A bulk donor with Rashba coupling, in a Zeeman field

In effective atomic units, H = ½p² + 0.4(σ_xp_y − σ_yp_x) − ½σ_z − 1/r, with Pauli matrices σ. Enclose E, the lowest level with J_z = L_z + σ_z/2 = 1/2 and odd parity in z, in the 3D continuum.

Bounds, including intermediate ones, are rounded outwards (lower ones down, upper ones up). Gaps and percentages come from the printed numbers.

Without the attraction, H₀ has the lowest band ½p² − √((0.4p_y)² + (0.4p_x)² + 0.5²). At its minimum the spin lies along the field, and the energy is E₀ = −0.5.

Absorbing the coupling into a matrix gauge field costs at most (0.16 + 0.16)/2, so the diamagnetic inequality in z > 0 gives E ≥ −0.125 − 0.16 − 0.5 = −0.785. Giving 0.36p² to the attraction puts its lowest level in this sector, n = 2, at −0.125/0.72. Then the band of H₀ − 0.36p² starts at −0.4²/0.56 − 0.28·0.5²/0.32 = −113/224. Together, E ≥ −0.6781. From above, the trial function r e^(−λr) with nℓ, m, spin = 2p, 0, ↑ has ⟨H⟩ = 0.5λ² − 0.5λ − 0.5, and λ = 0.5 gives E ≤ −0.625.

To prove E ≥ ε, show that H − ε has no negative eigenvalue. For a share t of the kinetic energy, write H − ε = [t(p² + λ²)/2 − 1/r] + W. The bracket is diagonal in the Sturmians, which are Coulomb functions with the common exponent λ and ⟨1/r⟩ = 1. Its entries are tλn − 1, with n = radial nodes + ℓ + 1, so only the first few are negative. If W ≥ 0, then W ≥ WP(PWP)⁻¹PW for any projector P (Aronszajn), and with P on a few Sturmians that leaves a finite matrix. For one function φ, with w = ⟨s, Wφ⟩ on each Sturmian s, the determinant changes sign, so that one negative eigenvalue is lifted, if ⟨φ, Wφ⟩ + Σw²/(tλn − 1) < 0. Sturmians left out of a table have w = 0.

Take t = 0.68, λ = 0.7 and ε = −0.667. Then the band of H₀ − 0.34p² starts at −0.5. That is at least ε + tλ²/2 = −0.5004, so W ≥ 0. For the single Sturmian φ with nℓ, m, spin = 2p, 0, ↑,
  Wφ = [0.448/r + 0.422 + 0.4(σ_xp_y − σ_yp_x) − ½σ_z]φ.
The table has each operator's element between s and φ at λ = 1. By scaling, w is their sum with the weights 0.422/0.7 ≈ 0.60286, 0.4 and −0.5/0.7 ≈ −0.71429, plus 0.448 for s = φ.
s (nℓ, m, spin) | overlap | σ_xp_y − σ_yp_x | σ_z | w | tλn − 1 | w²/(tλn − 1)
2p, 0, ↑ | 2 | 0 | 2 | 0.2251 | −0.048 | −1.056
3p, 0, ↑ | −1 | 0 | −1 | 0.1114 | 0.428 | 0.02900
3d, 1, ↓ | 0 | −√2 | 0 | −0.5657 | 0.428 | 0.7477
The last column and ⟨φ, Wφ⟩ = 0.2251 add up to −0.054 < 0. That lifts the bracket's only negative entry, so E ≥ −0.667.

A mixture φ = Σ c·s does better, at t = 0.73, λ = 0.6 and ε = −0.644. Then the band of H₀ − 0.365p² starts at −0.4²/0.54 − 0.27·0.5²/0.32 ≥ −0.50724. That covers ε + tλ²/2 = −0.5126. With ⟨X⟩ for ⟨s, Xφ⟩ at λ = 0.6,
  w = ⟨s, Wφ⟩ = 0.162·n·c + 0.464⟨1⟩ + 0.4⟨σ_xp_y − σ_yp_x⟩ − 0.5⟨σ_z⟩.
s (nℓ, m, spin) | c | ⟨1⟩ | ⟨σ_xp_y − σ_yp_x⟩ | ⟨σ_z⟩ | w | tλn − 1 | w²/(tλn − 1)
2p, 0, ↑ | 10 | 36.67 | −1.414 | 36.67 | 1.354 | −0.124 | −14.78
3p, 0, ↑ | −2 | −26.667 | 0 | −26.667 | −0.01199 | 0.314 | 4.6e-4
3d, 1, ↓ | 1 | 5.0000 | −14.142 | −5.0000 | −0.3508 | 0.314 | 0.3919
4p, 0, ↑ | 0 | 5.2705 | 0.44721 | 5.2705 | −0.01085 | 0.752 | 1.6e-4
4d, 1, ↓ | 0 | −2.0412 | 3.4641 | 2.0412 | −0.5821 | 0.752 | 0.4506
4f, 0, ↑ | 0 | 0 | −1.3416 | 0 | −0.5366 | 0.752 | 0.3829
Here Σ cw = 13.21 and the last column sums to −13.55. Their total is negative, so E ≥ −0.644.

Now P takes all Sturmians with n ≤ N. The upper bound is Rayleigh–Ritz's in the same shells, with its own λ, and both are checked in interval arithmetic.
N | functions | λ | t | lower | upper | gap/binding | seconds, given λ
2 | 1 | 0.65 | 0.74 | −0.668 | −0.625 | 0.30 | 0.009
3 | 3 | 0.7 | 0.57 | −0.64210 | −0.6399 | 0.016 | 0.009
4 | 6 | 0.65 | 0.669 | −0.64137 | −0.64099 | 0.0027 | 0.01
6 | 15 | 0.8 | 0.44 | −0.6411357 | −0.6411309 | 3.4e-5 | 0.009
8 | 28 | 0.8 | 0.44 | −0.641132794 | −0.641132772 | 1.6e-7 | 0.01
λ and t are only roughly tuned in each row, so a row can do worse than an earlier bound. The binding energy obeys 0.141132772 ≤ E₀ − E ≤ 0.141132794, and relative gaps use its lower end. The earlier lower bounds fall short of the best upper one by 102% (diamagnetic inequality), 26% (shared kinetic energy), 18% (one-function projection) and 2.0% (mixture).

Perturbation theory from −1/8 adds −0.5 at first order, and −0.16 (ℓ = 2) at second order. Its total, −0.785, is below the best lower bound by 102% of the binding energy.

Keeping only the lowest angular momenta, at N = 6 and the same λ, with t searched afresh:
max ℓ | its weight in ψ at N = 8 (uncertified) | lower | upper
1 | 0.9784 | −0.683 | −0.624
2 | 0.0158 | −0.6425 | −0.64018
3 | 0.0057 | −0.64156 | −0.641040
4 | 8.3e-5 | −0.6411385 | −0.6411265

The best Ritz function's moments (uncertified), with the first trial's in brackets, are ⟨1/r⟩ ≈ 0.277 (0.250), ⟨r⟩ ≈ 4.49 (5.00), ⟨σ_xp_y − σ_yp_x⟩ ≈ −0.0925 (0) and ⟨σ_z⟩ ≈ 0.968 (1.00).

Varying the Zeeman field:
Zeeman field | E₀ | binding at least | at most
0 | −0.08 | 0.15958 | 0.15960
0.25 | −0.25 | 0.15607 | 0.15608
0.5 | −0.5 | 0.14113 | 0.14114
1 | −1 | 0.13307 | 0.13308
2 | −2 | 0.12902 | 0.12903

The sector's lowest level of H + gσ_z is concave in g, and its slope is the mean ⟨σ_z⟩. So the chords between lower bounds at ±g and E ≤ −0.641132772 enclose that mean.
g | lower at g | lower at −g | mean ≥ | ≤
0.1 | −0.545057890 | −0.738469282 | 0.960 | 0.974
0.01 | −0.631456682 | −0.650821101 | 0.9676 | 0.9689
0.002 | −0.639196574 | −0.643069502 | 0.96809 | 0.96837